At which order in the interaction does each density-matrix bound fail? SiF⁺, (10e, 8o)

The bond length is set to 1.57 Å. H is the Coulomb Hamiltonian of 10 electrons in the 8 active orbitals of a ¹A₁ CASSCF/cc-pVDZ solution, with 6 inner orbitals (4 a₁, 1 b₁, 1 b₂) kept full. The orbitals listed are the canonical Hartree–Fock orbitals of this H. This finite model is defined by its integrals in double precision, and its lower bounds say nothing about the continuum.

Orbitals (C2v labels; main atomic weights; outer means beyond the valence shells):
1 (a₁): F 2sσ
2 (a₁): σ; F 2p 81%, Si 3s 14%
3 (b₁), 4 (b₂): F 2pπ
5 (a₁): σ on Si; Si 3s 73%, Si 3p 17%
6 (b₁), 7 (b₂): partly outer F pπ
8 (a₁): partly outer σ

The determinant Φ with occupations |22222000⟩ lies at −388.0937 hartree. E is H's lowest singlet eigenvalue, in millihartree (mEh) from there, and −E will be called the correlation energy. Now let F be Φ's Fock operator and H(λ) = F + λ(H − F), with integrals again in double precision. E(λ) is its lowest singlet eigenvalue minus ⟨Φ|H(λ)|Φ⟩. How do the lower bounds on E(λ)/λ² depend on λ?

Energy bounds are rounded outwards (lower ones down, upper ones up). The gaps and percentages that follow come from the printed numbers.

⟨H⟩ is linear in the one- and two-electron density matrices (the moments), so its minimum under conditions that every state obeys is a lower bound, here certified in interval arithmetic. The minimizing moments are called the optimum. With annihilators a, occupations n = a†a and their total N, ⟨B†B⟩ ≥ 0 for any linear combination B of monomials aa (D), a†a† (Q) or a†a (G). For aaa (T1) or a†aa (T2), the three-electron terms cancel in ⟨B†B + BB†⟩ ≥ 0. The moments are spin-invariant, and obey the sum rules ⟨X(N − 10)⟩ = ⟨XS_z⟩ = 0 for X = 1 or a†a.

The orbital energies are −2103, −1085, −952, −952, −775, 558, 558, 629 mEh. As λ → 0, E/λ² tends to the MP2 energy. In it, moving electrons i,j → a,b gives −c(x² + y² − xy)/Δ, with the repulsion integrals x = (i,a|j,b) and y = (i,b|j,a), the rise Δ in orbital energies, and c = 1, 2 or 4 orderings of the indices. The largest terms are:
3,4 → 6,7: (3,6|4,7) = −146 and (3,7|4,6) = −18, so −4×(146² + 18² − 146×18)/3020 = −25.2
2,3 → 6,8: (2,6|3,8) = 18 and (2,8|3,6) = 125, so −4×(18² + 125² − 18×125)/3224 = −17.0
2,4 → 7,8: (2,7|4,8) = −18 and (2,8|4,7) = −125, so −4×(18² + 125² − 18×125)/3224 = −17.0
3,3 → 6,6: (3,6|3,6) = 181, so −181²/3020 = −10.8
4,4 → 7,7: (4,7|4,7) = 181, so −181²/3020 = −10.8
2,2 → 8,8: (2,8|2,8) = 144, so −144²/3428 = −6.0
3,5 → 6,8: (3,6|5,8) = −61 and (3,8|5,6) = −1, so −4×(61² + 1² − 61×1)/2914 = −5.0
From unrounded integrals, all terms add up to −110.53 (uncertified).

Bounds on E/λ², from above by the numerically exact full-CI state Ψ, with each gap as a share of that correlation energy. Pauli caps each spin orbital at one electron, and – was not solved.
λ | weight of Φ | upper | D+Pauli | DQ | DG | DQG | DQG+T1 | DQG+T1+T2
1/32 | 0.99997 | −110.377 | −110875 (100351%) | −532 (382%) | −118.87 (7.7%) | −111.157 (0.71%) | −111.031 (0.59%) | –
1/16 | 0.99987 | −110.233 | −57030 (51636%) | −536 (386%) | −118.83 (7.8%) | −111.027 (0.72%) | −110.899 (0.60%) | –
1/8 | 0.9995 | −109.9682 | −30357 (27505%) | −543 (394%) | −118.82 (8.0%) | −110.807 (0.76%) | −110.669 (0.64%) | −109.9693 (0.0010%)
1/4 | 0.9979 | −109.5241 | −16887 (15319%) | −559 (410%) | −118.97 (8.6%) | −110.506 (0.90%) | −110.339 (0.74%) | −109.5308 (0.0061%)
1/2 | 0.9915 | −108.9647 | −9865 (8953%) | −591 (442%) | −119.99 (10%) | −110.423 (1.3%) | −110.163 (1.1%) | −109.0083 (0.040%)
1 | 0.966 | −109.185 | −5862 (5269%) | −659 (504%) | −125.00 (14%) | −112.31 (2.9%) | −111.70 (2.3%) | −109.460 (0.25%)
2 | 0.815 | −118.61 | −3497 (2848%) | −809 (582%) | −158.6 (34%) | −128.98 (8.7%) | −126.62 (6.8%) | −120.70 (1.8%)
−1/2 | 0.9906 | −114.1737 | −15483 (13461%) | −480 (320%) | −122.30 (7.1%) | −115.609 (1.3%) | −115.401 (1.1%) | −114.2364 (0.055%)
−1 | 0.956 | −121.289 | −8820 (7172%) | −445 (267%) | −132.37 (9.1%) | −125.50 (3.5%) | −125.18 (3.2%) | −121.862 (0.47%)
seconds at λ = 1 | – | – | 0.09 | 0.1 | 0.2 | 0.2 | 0.5 | 3.0

If a gap in E goes as λᵖ, then doubling λ multiplies the gap in E/λ² by 2ᵖ⁻².
conditions | λ | p
D+Pauli | 1/32 to 1/16 | 2 + log₂(56919.767/110764.623) = 1.0
DQ | 1/32 to 1/16 | 2 + log₂(425.767/421.623) = 2.0
DG | 1/32 to 1/16 | 2 + log₂(8.597/8.493) = 2.0
DQG | 1/32 to 1/16 | 2 + log₂(0.794/0.780) = 2.0
DQG+T1 | 1/32 to 1/16 | 2 + log₂(0.666/0.654) = 2.0
DQG+T1+T2 | 1/4 to 1/2 | 2 + log₂(0.0436/0.0067) = 4.7
To judge by these couplings: D+Pauli fails already at first order; DQ, DG, DQG and DQG+T1 get the second-order (MP2) term wrong; DQG+T1+T2 has an error that falls much faster than λ².

An eigenvalue is the least value of a condition's mean square over B with coefficients of norm 1. These are uncertified, like the moments below (– if above −10⁻⁵).
λ | 1/8 | 1/4 | 1/2 | 1 | 2 | −1/2 | −1
G at the DQ optimum | −0.021 | −0.085 | −0.31 | −0.93 | −1.8 | −0.21 | −0.53
T1 at the DQG optimum | – | −0.00004 | −0.00017 | −0.00094 | −0.012 | −0.00011 | −0.00034
T2 at the DQG optimum | −0.00001 | −0.00005 | −0.00023 | −0.0014 | −0.023 | −0.00019 | −0.0012

At λ = 1/4, the DQ optimum violates G, for example on orbitals 3, 4 [F 2pπ] and 6, 7 [partly outer F pπ]. Take B₁ = a†₇↑a₄↑, B₂ = a†₆↓a₃↓ and B₃ = a†₃↑a₆↑.
rounded mean of | Ψ | DQ
B₁†B₁ = n₄↑(1−n₇↑) = n₄↑ − n₄↑n₇↑ | 0.9993 | 0.9961
B₂†B₂ = n₃↓(1−n₆↓) = n₃↓ − n₃↓n₆↓ | 0.9993 | 0.9961
B₃†B₃ = (1−n₃↑)n₆↑ = n₆↑ − n₃↑n₆↑ | 0.0007 | 0.0039
B₁†B₂ = a†₄↑a₇↑a†₆↓a₃↓ = −a†₄↑a†₆↓a₇↑a₃↓ | −0.0005 | 0.0000
B₁†B₃ = a†₄↑a₇↑a†₃↑a₆↑ = a†₃↑a†₄↑a₇↑a₆↑ | 0.0102 | 0.0624
B₂†B₃ = a†₃↓a₆↓a†₃↑a₆↑ = a†₃↑a†₃↓a₆↓a₆↑ | −0.0151 | −0.0641
For B = B₁ − B₂ − 11B₃, the last column gives ⟨B†B⟩ = 0.9961 + 0.9961 + 121×0.0039 − 2×0.0000 − 22×0.0624 − 22×0.0641 = −0.3189, against 1.5277 in Ψ.

At λ = 1/4, the DQG optimum violates T1, for example on orbitals 1 [F 2sσ], 2 [σ], 3, 4 [F 2pπ] and 6, 7 [partly outer F pπ]. Take B₁ = a₃↑a₁↓a₁↑, B₂ = a₃↑a₂↓a₂↑, B₃ = a₇↑a₆↑a₄↓ and B₄ = a₆↓a₆↑a₃↑, with {B₁†, B₃} = {B₂†, B₃} = 0 (braces are anticommutators).
rounded mean of | Ψ | DQG
{B₁†, B₁} = n₁↑n₁↓n₃↑ + (1−n₁↑)(1−n₁↓)(1−n₃↑) = 1 − n₁↑ − n₁↓ − n₃↑ + n₁↑n₁↓ + n₁↑n₃↑ + n₁↓n₃↑ | 0.999171 | 0.999189
{B₂†, B₂} = n₂↑n₂↓n₃↑ + (1−n₂↑)(1−n₂↓)(1−n₃↑) | 0.998624 | 0.998619
{B₃†, B₃} = n₄↓n₆↑n₇↑ + (1−n₄↓)(1−n₆↑)(1−n₇↑) | 0.000439 | 0.000463
{B₄†, B₄} = n₃↑n₆↑n₆↓ + (1−n₃↑)(1−n₆↑)(1−n₆↓) | 0.000024 | 0.000018
{B₁†, B₂} = [n₃↑ + (1−n₃↑)]a†₁↑a†₁↓a₂↓a₂↑ = a†₁↑a†₁↓a₂↓a₂↑ | 0.000049 | 0.000053
{B₁†, B₄} = [n₃↑ + (1−n₃↑)]a†₁↑a†₁↓a₆↓a₆↑ = a†₁↑a†₁↓a₆↓a₆↑ | −0.002508 | −0.002827
{B₂†, B₄} = [n₃↑ + (1−n₃↑)]a†₂↑a†₂↓a₆↓a₆↑ = a†₂↑a†₂↓a₆↓a₆↑ | −0.002236 | −0.002886
{B₃†, B₄} = [n₆↑ + (1−n₆↑)]a†₄↓a†₇↑a₆↓a₃↑ = a†₄↓a†₇↑a₆↓a₃↑ | −0.000031 | −0.000055
For B = B₁ + B₂ + 31B₃ + 259B₄, the last column gives ⟨B†B + BB†⟩ = 0.999189 + 0.998619 + 961×0.000463 + 67081×0.000018 + 2×0.000053 − 518×0.002827 − 518×0.002886 − 16058×0.000055 = −0.192209, against 1.074526 in Ψ.

At λ = 2, the DQ optimum violates G, for example on orbitals 2 [σ], 3 [F 2pπ], 6 [partly outer F pπ] and 8 [partly outer σ]. Take B₁ = a†₃↑a₂↑ and B₂ = a†₆↓a₈↓.
rounded mean of | Ψ | DQ
B₁†B₁ = n₂↑(1−n₃↑) = n₂↑ − n₂↑n₃↑ | 0.063 | 0.041
B₂†B₂ = (1−n₆↓)n₈↓ = n₈↓ − n₆↓n₈↓ | 0.057 | −0.093
B₁†B₂ = a†₂↑a₃↑a†₆↓a₈↓ = a†₂↑a†₆↓a₈↓a₃↑ | −0.020 | −0.345
The last column's −0.093 for B₂ is already impossible, and the cross term makes it worse. For B = B₁ + B₂, ⟨B†B⟩ = 0.041 − 0.093 − 2×0.345 = −0.742, against 0.080 in Ψ.

At λ = 2, the DQG optimum violates T1, for example on orbitals 2 [σ], 3 [F 2pπ] and 6 [partly outer F pπ]. Take B₁ = a₆↑a₂↓a₂↑ and B₂ = a₆↑a₃↓a₃↑.
rounded mean of | Ψ | DQG
{B₁†, B₁} = n₂↑n₂↓n₆↑ + (1−n₂↑)(1−n₂↓)(1−n₆↑) = 1 − n₂↑ − n₂↓ − n₆↑ + n₂↑n₂↓ + n₂↑n₆↑ + n₂↓n₆↑ | 0.0659 | 0.0778
{B₂†, B₂} = n₃↑n₃↓n₆↑ + (1−n₃↑)(1−n₃↓)(1−n₆↑) | 0.0019 | −0.0006
{B₁†, B₂} = [n₆↑ + (1−n₆↑)]a†₂↑a†₂↓a₃↓a₃↑ = a†₂↑a†₂↓a₃↓a₃↑ | 0.0068 | 0.0133
The last column's −0.0006 for B₂ is already impossible, and the cross term makes it worse. For B = B₁ − 4B₂, ⟨B†B + BB†⟩ = 0.0778 − 16×0.0006 − 8×0.0133 = −0.0382, against 0.0419 in Ψ.

At λ = −1, the DG optimum violates Q, for example on orbitals 3 [F 2pπ] and 6 [partly outer F pπ]. Take B₁ = a†₆↑a†₆↓ and B₂ = a†₃↑a†₃↓.
rounded mean of | Ψ | DG
B₁†B₁ = (1−n₆↑)(1−n₆↓) = 1 − n₆↑ − n₆↓ + n₆↑n₆↓ | 0.9739 | 0.9720
B₂†B₂ = (1−n₃↑)(1−n₃↓) = 1 − n₃↑ − n₃↓ + n₃↑n₃↓ | 0.0044 | 0.0045
B₁†B₂ = a₆↓a₆↑a†₃↑a†₃↓ = a†₃↑a†₃↓a₆↓a₆↑ | 0.0628 | 0.0710
In the last column the cross term's size exceeds the Cauchy–Schwarz limit √(0.9720×0.0045) = 0.0661. For B = B₁ − 12B₂, ⟨B†B⟩ = 0.9720 + 144×0.0045 − 24×0.0710 = −0.0840, against 0.1003 in Ψ.

The DQ gap is 35 times the DG gap with repulsion (λ = 1), and 29 times it with attraction (λ = −1).